Entropy of the six-colouring problem on the simple cubic lattice

The infinite simple cubic lattice has a site at each integer (x,y,z). Bonds join sites that differ by (1,0,0), (0,1,0) or (0,0,1). Each site has one of the colours a, b, c, d, e, f, and δᵢⱼ is 1 for equal colours and 0 otherwise. The Boltzmann weight has a factor (1 − δᵢⱼ) for each bond. Z sums these weights on a box of N sites with free boundaries. Bound p = lim (ln Z)/N, the entropy per site.

Bounds are rounded outwards (lower ones down, upper ones up). Gaps and percentages come from the printed numbers, unless stated otherwise.

Label sublattices by x + y + z mod 2, and give the states a, b, c, d, e, f independent probabilities (0, 1/3, 1/3, 0, 0, 1/3) on sublattice 0; (1/3, 0, 0, 1/3, 1/3, 0) on sublattice 1, which breaks no exclusion. No state has an entropy above p, so p ≥ 1.0986.

Order the sites by z, then y, then x, and write the weight as a product of one factor W per site, which depends on that site and on a few earlier ones, its shield. Summing over the last site turns its W into a number R(shield), and so on backwards, so each site multiplies Z by between min R and max R. Moving a positive factor from some sites in one W to their translates in another leaves p unchanged, and can make R more even. Site 0 is the origin, and its shield is the first k of 1, 2, … = (−1,0,0), (0,−1,0), (0,0,−1), (1,−1,0), (0,1,−1), (1,0,−1), (1,1,−1), (2,−1,0), (0,2,−1). Shield states are listed up to permuting the colours. States that break an exclusion within the shield cannot occur, and are left out.

With nothing moved, only the sites that interact with site 0 matter.
W = (1 − δ₀₁)(1 − δ₀₂)(1 − δ₀₃), so R(aaa) = 5, R(aab) = R(aba) = R(abb) = 4, R(abc) = 3.
Hence 3 ≤ e^p ≤ 5, and 1.098 ≤ p ≤ 1.610.

At k = 4, move factors from 1,2 to 0,4.
With the exclusion already obeyed on 2–4, W = (1 − δ₀₁)(1 − δ₀₂)(1 − δ₀₃) · (5/4)^(δ₀₄ − δ₁₂), so R(aaab) = 21/5, R(aabb) = 16/5, R(aabc) = 17/5, R(abaa) = R(abba) = 4, R(abac) = R(abbc) = 5/4 + 3 = 17/4, R(abca) = R(abcc) = 3, R(abcd) = 13/4.
Hence 3 ≤ e^p ≤ 17/4, and 1.098 ≤ p ≤ 1.447.

Next, arbitrary moved factors are optimized for each side separately, the lower one by a local search. The upper bound is then the Markov entropy decomposition, which replaces the entropy per site by that of a site given its shield. Gaps are relative to Δ ≈ 1.24, the midpoint of the best bounds.
k | shield states | p ≥ | p ≤ | gap/Δ | time
3 | 5 | 1.098 | 1.610 | 41% | 0.07 s
4 | 10 | 1.098 | 1.444 | 28% | 0.07 s
5 | 27 | 1.098 | 1.444 | 28% | 0.08 s
6 | 87 | 1.098 | 1.326 | 18% | 0.1 s
7 | 261 | 1.098 | 1.326 | 18% | 0.2 s
8 | 1,077 | 1.098 | 1.326 | 18% | 0.4 s
9 | 4,767 | 1.153 | 1.326 | 14% | 2 s

Adding (1,0,−1) at k = 6 divides the gap by 1.5, while adding (0,1,−1) at k = 5 doesn't change it to the digits shown. The table's lower bounds first beat the product state's at k = 9. The Bethe approximation, 1.2448, is not excluded by the bounds. At k = 7, the upper bound is 1.610 with nothing moved, no better with one-site factors, 1.359 with pairs and 1.326 with triples, as with all factors. Leaving one site that doesn't interact with site 0 out of the k = 7 shield raises the unrounded upper bound by these shares of Δ: (1,−1,0) 9.6%, (0,1,−1) 9.6%, (1,0,−1) 9.6%, (1,1,−1) under 0.001%.